Grand potential of free fermions on the square lattice with two types of bond at T = 1

The infinite square lattice has sites A and B in each cell (r₁,r₂). With a bare letter meaning cell 0, the bonds of type 1 are the translates of A–A(0,1), A–B and A–B(−1,0); those of type 2 are the translates of B–B(0,1). Spinless fermions hop with the one-particle matrix h, whose elements are −2 on type 1 and −1 on type 2, with site energies 1 on A and −1 on B measured from the chemical potential. With Boltzmann's constant 1, bound W = −T ln 2 − Ω, where Ω is the grand potential per site.

Bounds are rounded outwards (lower ones down, upper ones up), and the gaps between them come from the printed numbers. The factor by which the site weights grow is rounded up to a multiple of 1/2.

Over h's eigenvalues ε, Ω = ⟨ε⟩/2 − T⟨ln 2cosh(ε/2T)⟩. So W is the mean of g(x) = ln cosh((1/2)√x) over the spectrum of x = h². As a sum of T ln(1 + x/ν²) over Matsubara frequencies ν, g has derivatives of alternating sign. The absolute entries of h map the site weights (4, 3) to (32, 25), at most 17/2 times as much, so x ≤ 289/4.

Summing the squares in a row of hᵏ gives the diagonal of h²ᵏ.
At A, h²: 4×2² + 1² = 17; h⁴: 17² + 4×6² + 6×4² = 529; h⁶: 2×70² + 2×54² + 33² + 4×20² + 4×14² + 2×12² + 4×8² + 2×4² + 4×2² = 19697; h⁸: 529² + 4×246² + 2×224² + 2×208² + 2×168² + 4×68² + 4×48² + 6×32² + 4×30² + 2×24² + 4×16² + 4×12² = 805441.
At B, h²: 2×2² + 3×1² = 11; h⁴: 11² + 4×6² + 2×4² + 2×2² + 2×1² = 307; h⁶: 2×54² + 2×38² + 4×16² + 15² + 4×14² + 2×8² + 2×4² + 2×3² + 4×2² + 2×1² = 10949; h⁸: 307² + 4×246² + 2×160² + 2×98² + 6×48² + 4×44² + 4×30² + 2×24² + 6×16² + 4×12² + 2×4² + 2×1² = 435187.

For k = 0, 1, …, the moments mₖ = ⟨xᵏ⟩ begin 1, 14, 418, 15323, 620314, 26683689, 1196520967, 55308586214. The means of (289/4 − x)xᵏ begin 233/4, 1187/2, 29755/2, 1947091/4, 36267995/2, 2925502253/4.

A Gauss, Radau or Lobatto rule replaces the spectrum by a few weighted nodes with the same moments up to order K, fixing none, one or both ends of x's range as nodes. The others are the roots of a polynomial that is orthogonal under the weight which vanishes at those ends. The rule integrates a Hermite interpolant of g, whose remainder has one sign, so rules with a node at 0 give lower bounds and the others upper bounds.
K = 1: Lobatto gives (233/289) g(0) + (56/289) g(289/4), so W ≥ 0.689.
   Gauss gives g(14), so W ≤ 1.202.
K = 2: Radau gives (111/209) g(0) + (98/209) g(209/7), so W ≥ 0.958.
   Radau gives 0.9386 g(2374/233) + 0.06141 g(289/4) ≈ 0.8852 + 0.2184, so W ≤ 1.104.
K = 3: Lobatto gives 0.4785 g(0) + 0.50180 g(25.067) + 0.01967 g(289/4) ≈ 0 + 0.9117 + 0.0700, so W ≥ 0.981.
   Gauss, from the roots of 74x² − 3157x + 13266, gives 0.72074 g(4.7255) + 0.27926 g(37.937) ≈ 0.3614 + 0.6670, so W ≤ 1.029.
K = 4: Radau, from the roots of 13266x² − 759794x + 8165641, gives 0.37642 g(0) + 0.44665 g(14.34) + 0.17693 g(42.94) ≈ 0 + 0.546 + 0.457, so W ≥ 1.003.
   Radau, from the roots of x² − 37.958x + 131.34, gives 0.6732 g(3.851) + 0.31990 g(34.107) + 0.006871 g(289/4) ≈ 0.2824 + 0.7133 + 0.0244, so W ≤ 1.021.
K = 5: Lobatto, from the roots of x² − 52.1105x + 486.102, gives 0.3492 g(0) + 0.434704 g(12.1709) + 0.213595 g(39.9396) + 0.002469 g(289/4) ≈ 0 + 0.47004 + 0.52727 + 0.00878, so W ≥ 1.0060.
   Gauss, from the roots of 3073713x³ − 219536606x² + 3747491215x − 7797080001, gives 0.56554 g(2.4092) + 0.317508 g(22.7677) + 0.11695 g(46.247) ≈ 0.15554 + 0.54010 + 0.31673, so W ≤ 1.0124.

Gaps are relative to the last row's midpoint, W ≈ 1.01, and some odd K are skipped.
K | W ≥ | W ≤ | gap/W
6 | 1.0089 | 1.0114 | 0.25%
7 | 1.00938 | 1.01033 | 0.094%
8 | 1.00979 | 1.01018 | 0.039%
10 | 1.009926 | 1.009987 | 0.0060%
12 | 1.0099468 | 1.0099568 | 0.00099%
14 | 1.0099501 | 1.0099518 | 0.00017%
15 | 1.00995036 | 1.00995107 | 7.0×10⁻⁵%
These rules and 20 exact moments took 0.1 s. The high-temperature series begins 7/4 − 209/96 + 15323/2880 − 5272669/322560 ≈ −11.45, with growing terms. Over a range of T, K = 8 gives:
T | W ≥ | W ≤
4 | 0.407857 | 0.407858
2 | 0.699500 | 0.699502
1 | 1.00979 | 1.01018
1/2 | 1.2389 | 1.2471
1/4 | 1.369 | 1.401

Now reverse the hopping's sign on the bonds A–B and B–B(0,1) and their translates.
At A, h²: 4×2² + 1² = 17; h⁴: 17² + 6×4² + 4×2² = 401; h⁶: 2×54² + 2×38² + 33² + 6×12² + 4×8² + 8×6² + 2×4² = 11249.
At B, h²: 2×2² + 3×1² = 11; h⁴: 11² + 2×4² + 6×2² + 2×1² = 179; h⁶: 2×38² + 15² + 2×8² + 10×6² + 2×4² + 2×3² + 2×1² = 3653.
The moments become 1, 14, 290, 7451, 220954, 7223529, …, first differing at m₂. With the same K for both models, it takes K = 3 to prove that this lowers Ω, by W ≥ 1.093 against the old bound, W ≤ 1.029.